Whole electrons as constraints: triplet NaP as its bond stretches, (6e, 8o)

The bond length is set to r = 2.67, 5.3, 6.7 and 8.5 Å. At each point H is the Coulomb Hamiltonian of 6 electrons in the 8 active orbitals of a ³A₂ CASSCF/def2-SVP solution, with 10 inner orbitals (6 a₁, 2 b₁, 2 b₂) kept full. This finite model is defined by its integrals in double precision, and its lower bounds say nothing about the continuum.

The active orbitals are rotated to diagonalize their Löwdin population on one side of the bond, A (Na), assigned to A if that exceeds ½, and made natural within each side. At 8.5 Å, A has orbital 1 of these (C2v labels), where outer means beyond the valence shells:
1 (a₁): Na 3sσ
2 (a₁): P 3sσ
3 (b₁): P 3pπ
4 (b₂): P 3pπ
5 (a₁): P 3pσ
6 (a₁): outer P dσ
7 (b₁): outer P dπ
8 (b₂): outer P dπ

E(r) is H's lowest triplet eigenvalue, in millihartree (mEh) from −502.443 hartree, and the stretching energy is E(8.5 Å) − E(2.67 Å). Do the density-matrix lower bounds share out fractions of an electron, and what does it buy to forbid that?

Energy bounds are rounded outwards (lower ones down, upper ones up). The gaps and percentages that follow come from the printed numbers.

⟨H⟩ is linear in the one- and two-electron density matrices (the moments), so its minimum under conditions that every state obeys is a lower bound, here certified in interval arithmetic. The minimizing moments are called the optimum. With annihilators a, occupations n = a†a and their total N, ⟨B†B⟩ ≥ 0 for any linear combination B of monomials aa (D), a†a† (Q) or a†a (G). For aaa (T1) or a†aa (T2), the three-electron terms cancel in ⟨B†B + BB†⟩ ≥ 0. With S_z = S = 1, the sum rules are ⟨X(N↑ − 4)⟩ = ⟨X(N↓ − 2)⟩ = ⟨XS₊⟩ = 0 for X = 1 or a†a.

A count K, meaning a sum of occupations with integer coefficients, has integer eigenvalues, so ⟨(K − j)(K − j − 1)⟩ ≥ 0 for every whole j. This cut is linear in the moments. It says that if ⟨K⟩ has the fractional part f, then K's variance is at least f(1 − f), where G only asks for 0.

Full CI gives a numerically exact trial state Ψ, and a stretching energy of 16.292 mEh. Each lower bound below is followed by its gap to the trial energy, as a share of that. N_A counts the active electrons on A, and is listed by its mean and variance (rounded and uncertified).
r | E ≤ | N_A in Ψ | E ≥ by DQG | its N_A | E ≥ by DQG+T1+T2 | its N_A
2.67 Å | −0.205 | 0.597, 0.308 | −10.11 (61%) | 0.602, 0.300 | −0.389 (1.1%) | 0.598, 0.308
5.3 Å | 15.569 | 0.998, 0.007 | 5.14 (64%) | 0.997, 0.008 | 15.284 (1.7%) | 0.998, 0.007
6.7 Å | 16.030 | 1.000, 0.000 | 5.70 (63%) | 1.000, 0.001 | 15.747 (1.7%) | 1.000, 0.000
8.5 Å | 16.087 | 1.000, 0.000 | 5.77 (63%) | 1.000, 0.000 | 15.804 (1.7%) | 1.000, 0.000
At 8.5 Å neither optimum clearly breaks the cut for N_A, but other counts can still be too sharp.

At 8.5 Å, Ψ has the leading weights |12111000⟩ 0.972, |11111100⟩ 0.0075, |11210010⟩ 0.0041, |11120001⟩ 0.0041 (digits are occupations), and the mean occupations 1.00, 1.97, 1.00, 1.00, 1.00, 0.01, 0.01, 0.01. The DQG optimum has 1.00, 1.97, 0.99, 0.99, 1.01, 0.01, 0.01, 0.01. A search over coefficients 0 and ±1 now adds, at first one at a time, cuts that are violated by over 0.001 (n with no arrow counts both spins). Each line describes the optimum under the cuts above it, only the first few are shown, and a sum marked ≈ was taken before rounding. From DQG, each line's cut is the best of up to six tried.

From DQG, where E ≥ 5.77:
K = n₂ + n₆↓ + n₇↑ + n₈↑ − n₁↓ has the mean 1.2849 and the variance 0.1943, below 0.2849×0.7151 = 0.2037 (in Ψ, 1.2429 and 0.2006). Imposing ⟨(K − 1)(K − 2)⟩ ≥ 0 gives E ≥ 5.86, with 0.9% of the gap closed.
K = n₁ + n₂↑ + n₆↓ + n₇↑ + n₈↑ has the mean 2.0135 and the variance 0.0067, below 0.0135×0.9865 = 0.0133 (in Ψ, 2.0163 and 0.0185). Imposing ⟨(K − 2)(K − 3)⟩ ≥ 0 gives E ≥ 5.93, with 1.6% of the gap closed so far.
K = n₁↓ + n₃↓ + n₄↓ + n₆↓ − n₆↑ has the mean 0.8940 and the variance 0.0907, below 0.8940×0.1060 = 0.0948 (in Ψ, 0.9175 and 0.0911). Imposing ⟨K(K − 1)⟩ ≥ 0 gains next to nothing.

At 5.3 Å, the orbitals are 1 [Na 3sσ, a₁], 2 [P 3sσ, a₁], 3 [P 3pσ, a₁], 4 [P 3pπ, b₁], 5 [P 3pπ, b₂], 6 [outer P dσ, a₁], 7 [outer P dπ, b₁] and 8 [outer P dπ, b₂], with the first on A. Ψ has the leading weights |12111000⟩ 0.965, |11111100⟩ 0.0074, |02211000⟩ 0.0042, |11021010⟩ 0.0041, and the mean occupations 1.00, 1.97, 1.00, 1.00, 1.00, 0.01, 0.01, 0.01. The DQG optimum has 1.00, 1.97, 1.01, 0.99, 0.99, 0.01, 0.01, 0.01.

From DQG, where E ≥ 5.14:
K = n₂↑ + n₆↓ + n₇↑ + n₈↑ has the mean 1.0136 and the variance 0.0086, below 0.0136×0.9864 = 0.0134 (in Ψ, 1.0161 and 0.0188). Imposing ⟨(K − 1)(K − 2)⟩ ≥ 0 gives E ≥ 5.22, with 0.8% of the gap closed.
K = n₂ + n₆↓ + n₇↑ + n₈↑ − n₁↓ has the mean 1.2845 and the variance 0.1969, below 0.2845×0.7155 = 0.2036 (in Ψ, 1.2454 and 0.2027). Imposing ⟨(K − 1)(K − 2)⟩ ≥ 0 gives E ≥ 5.25, with 1.1% of the gap closed so far.

The lower bounds after up to 20 such cuts each (at most 12 a round), with the share of each gap that the cut for N_A alone closes, and that all of them close (– if the search found none violated by over 0.001 at the start, or there was no gap):
r | DQG and cuts | N_A alone | all cuts | DQG+T1+T2 and cuts | N_A alone | all cuts
2.67 Å | −10.11 (61%) | – | – | −0.389 (1.1%) | – | –
5.3 Å | 5.29 (63%) | – | 1.4% | 15.284 (1.7%) | – | –
6.7 Å | 5.91 (62%) | – | 2.0% | 15.747 (1.7%) | – | –
8.5 Å | 6.01 (62%) | – | 2.3% | 15.804 (1.7%) | – | –

At 8.5 Å, DQG with cuts (50 s, the whole search included) is still looser than DQG+T1+T2 without (14 s). In this orbital space the stretching energy is at least 5.77 − (−0.205) = 5.975 mEh by DQG, and at least 15.804 − (−0.205) = 16.009 by DQG+T1+T2.